Two electrons in a row of four wells, in one dimension

Two electrons (ħ = m = 1) move in the continuum on the whole line, in the potential v(x) = −3/cosh²((x + 4.5)/0.75) − 3/cosh²((x + 1.5)/0.75) − 3/cosh²((x − 1.5)/0.75) − 4/cosh²((x − 4.5)/0.75). They have the softened Coulomb repulsion w(r) = 2/√(r² + 0.0625). E is the lowest singlet, and E′ the lowest triplet.

Bounds, including those on v and orbital energies, are rounded outwards (lower ones down, upper ones up). Tabulated gaps come from the printed numbers.

Cutting the line at ±9 with Neumann conditions can only lower E, and v ≥ −0.001 outside. With one or two electrons out there, their repulsion dropped and the rest bounded as below, the energy is at least −2.518 − 0.001 = −2.519 or −2 × 0.001 = −0.002. So a lower bound for |x| < 9 holds on the whole line, up to −2.519.

Inside the cuts, orbitals 1 to 4 have energies of at least −2.518, −1.826, −1.773, −1.718. Dropping w gives E ≥ −2 × 2.518 = −5.036.

A preliminary trial state gives E ≤ −4.06. Bazley's inequality w ≥ P[P(w + c)⁻¹P]⁻¹P − c holds for any projection P and shift c > 0. If P keeps the orbital products with energy under the cutoff −4.06 + c, all others stay at or above −4.06, and a finite matrix gives the bound. For the orbitals (1,1) alone, ⟨w⟩ ≈ 4.311 would become 1/0.25954 − 0.5 ≈ 3.353 at c = 0.5. The cutoff −3.56 keeps six singlets and gives −4.071. The final trial state's main configurations in the first eight orbitals have these uncertified weights.
orbitals | energy | in that matrix's lowest state | in the final trial state
(1,3) | −2.518 − 1.773 = −4.291 | 0.4644 | 0.4648
(1,2) | −2.518 − 1.826 = −4.344 | 0.4194 | 0.4183
(1,4) | −2.518 − 1.718 = −4.236 | 0.1162 | 0.1168
all others | – | under 0.0005 | 0.0001

Rayleigh–Ritz with walls at ±9 gives upper bounds, and gaps are relative to w's effect, 0.966.
c | cutoff | Neumann states | lower | upper | gap | time
0.5 | −3.56 | 6 | −4.07027 | −4.06976 | 0.053% | 50 ms
2 | −2.06 | 20 | −4.069974 | −4.069935 | 0.0040% | 50 ms
5 | 0.94 | 90 | −4.0699682 | −4.0699660 | 0.00023% | 70 ms
So −4.0699682 ≤ E ≤ −4.0699660. Even without w, the enclosures of the orbital energies would leave a gap of 9.4×10⁻⁷. Removing one electron leaves one electron in [−2.51757, −2.51756], costing 1.5523960 to 1.5524082.

The same method encloses the other state.
state | bound without w (inside the cuts) | main orbitals and weight | lower | upper | minus E
lowest triplet | −4.344 | (1,3), 46% | −4.0699681 | −4.0699658 | [−0.0000021, 0.0000024]

Other repulsions give:
w | E | E′ − E (≥ 0 by Lieb–Mattis)
0.2/√(r² + 0.0625) | [−4.61315, −4.61287] | [0.30764, 0.30793]
0.5/√(r² + 0.0625) | [−4.25930, −4.25929] | [0.00019, 0.00022]
1/√(r² + 0.0625) | [−4.19182, −4.19181] | [0, 0.00002]
3/√(r² + 0.0625) | [−3.95399, −3.95397] | [0, 0.00002]